Nucleation of superconductivity at a surface in a stepped magnetic field

The linearized Ginzburg–Landau operator H = −∂²/∂x² + (−i∂/∂y − A(x))² + V(x) acts in the continuum half-plane, with ∂ψ/∂x = 0 at x = 0. The field B = A′ is 2 for 0 < x < 1 and 1 for x > 1, and A(0) = 0. V is −0.5 for 0 < x < 1, and otherwise 0. Enclose E, the bottom of the spectrum.

Bounds are rounded outwards (lower ones down, upper ones up), and the least values of G and the parabolas' minima are rounded down. Gaps come from the printed numbers.

Here A = 2x and x + 1 in turn. For ψ = e^(iky)f(x), the potential for f is (A − k)² + V, with lowest level E(k).

From above, take f = 55 − 12x − 4x² on 0 < x < 2.5, and 0 elsewhere.
x | ∫f² | ∫f′² | ∫Af² | ∫A²f²
0 to 1 | 34403/15 | 784/3 | 30611/15 | 267716/105
1 to 2.5 | 8523/10 | 1032 | 81819/40 | 1396053/280
The best k is ⟨A⟩ ≈ 1.29893, with energy 0.4111 + 2.3954 − 1.6872 − 0.3645 (the last from V), so E ≤ 0.755.

At k = 1.1, for any continuous F, expanding ∫(f′ + Ff)² ≥ 0 bounds E(k) by the least of G = F′ − F² + (A − 1.1)² + V.
x | F | G | least
0 to 0.25 | 0.6x | 1.31 − 4.4x + 3.64x² | 0.437
0.25 to 0.5 | −0.12 + 1.08x | 1.7756 − 4.1408x + 2.8336x² | 0.413
0.5 to 0.75 | −0.24 + 1.32x | 1.9724 − 3.7664x + 2.2576x² | 0.417
0.75 to 1 | −0.27 + 1.36x | 1.9971 − 3.6656x + 2.1504x² | 0.434
1 to 1.25 | 0.29 + 0.8x | 0.7259 − 0.664x + 0.36x² | 0.421
1.25 to 1.5 | 0.34 + 0.76x | 0.6544 − 0.7168x + 0.4224x² | 0.418
above 1.5 | 0.13 + 0.9x | 0.8931 − 0.434x + 0.19x² | 0.669
The boundary term has the right sign, as F(0) = 0 ≥ 0, so E(1.1) ≥ 0.413, against an uncertified estimate of 0.618.

Outside −2.5 ≤ k ≤ 4.5, |A − k| ≥ 2.5 for 0 ≤ x ≤ 1. Any zero of A − k then has 2.5 magnetic lengths of uniform field on each side. Cut out with Neumann ends, that oscillator starts above 0.98|B|, and the potential is higher everywhere else, so E(k) ≥ 0.98. In between, E(k) − k² is a minimum of functions linear in k, so it's concave and lies above its chords. Fine step potentials bound E(k) at each node:
k | E(k) ≥ | parabola below E back to the last node (rounded) | its minimum
−2.5 | 11.047 | – | –
0.3 | 1.063 | k² − 1.3657k + 1.3827 | 1.063 at 0.3
1 | 0.628 | k² − 1.9214k + 1.5494 | 0.626 at 0.96
1.12 | 0.617 | k² − 2.2117k + 1.8397 | 0.616 at 1.11
1.2 | 0.618 | k² − 2.3075k + 1.9470 | 0.615 at 1.154
1.4 | 0.648 | k² − 2.4500k + 2.1180 | 0.617 at 1.23
2 | 0.856 | k² − 3.05333k + 2.96267 | 0.631 at 1.53
2.5 | 0.985 | k² − 4.2420k + 5.3400 | 0.841 at 2.12
3.2 | 1.009 | k² − 5.6657k + 8.8993 | 0.874 at 2.83
3.9 | 1.001 | k² − 7.1114k + 13.5256 | 0.882 at 3.56
4.5 | 1.000 | k² − 8.4017k + 18.5575 | 0.910 at 4.20
The weakest stretch, 1.12 to 1.2, gives E ≥ 0.615.

Finite elements at k = 1.142 give E ≤ 0.61738. Adding nodes where the bound is weakest, with each E(k) bounded to five places:
nodes | weakest k | lower | gap/max abs(B) | seconds
2 | 1.72 | −6.8 | 3.7 | 0.4
4 | 0.88 | −0.4 | 0.51 | 0.7
7 | 2.54 | 0.568 | 0.025 | 1
11 | 1.15 | 0.61653 | 4.3e-4 | 2
12 | 1.14 | 0.61714 | 1.2e-4 | 2
With 12 nodes, the parabolas stay above the unrounded upper bound outside [1, 1.2], so any minimizing k lies there.

At k = 1.142, ⟨x⟩ ≈ 0.60, ⟨(A − k)²⟩ ≈ 0.561 and E″ ≈ 1.0, and the regions hold 0.8247 and 0.1753 of the state (uncertified). The band dips at least 0.382 below the bulk Landau level 1. The commutator bound H ≥ B + V ≥ 1 is false here, as it omits a boundary term.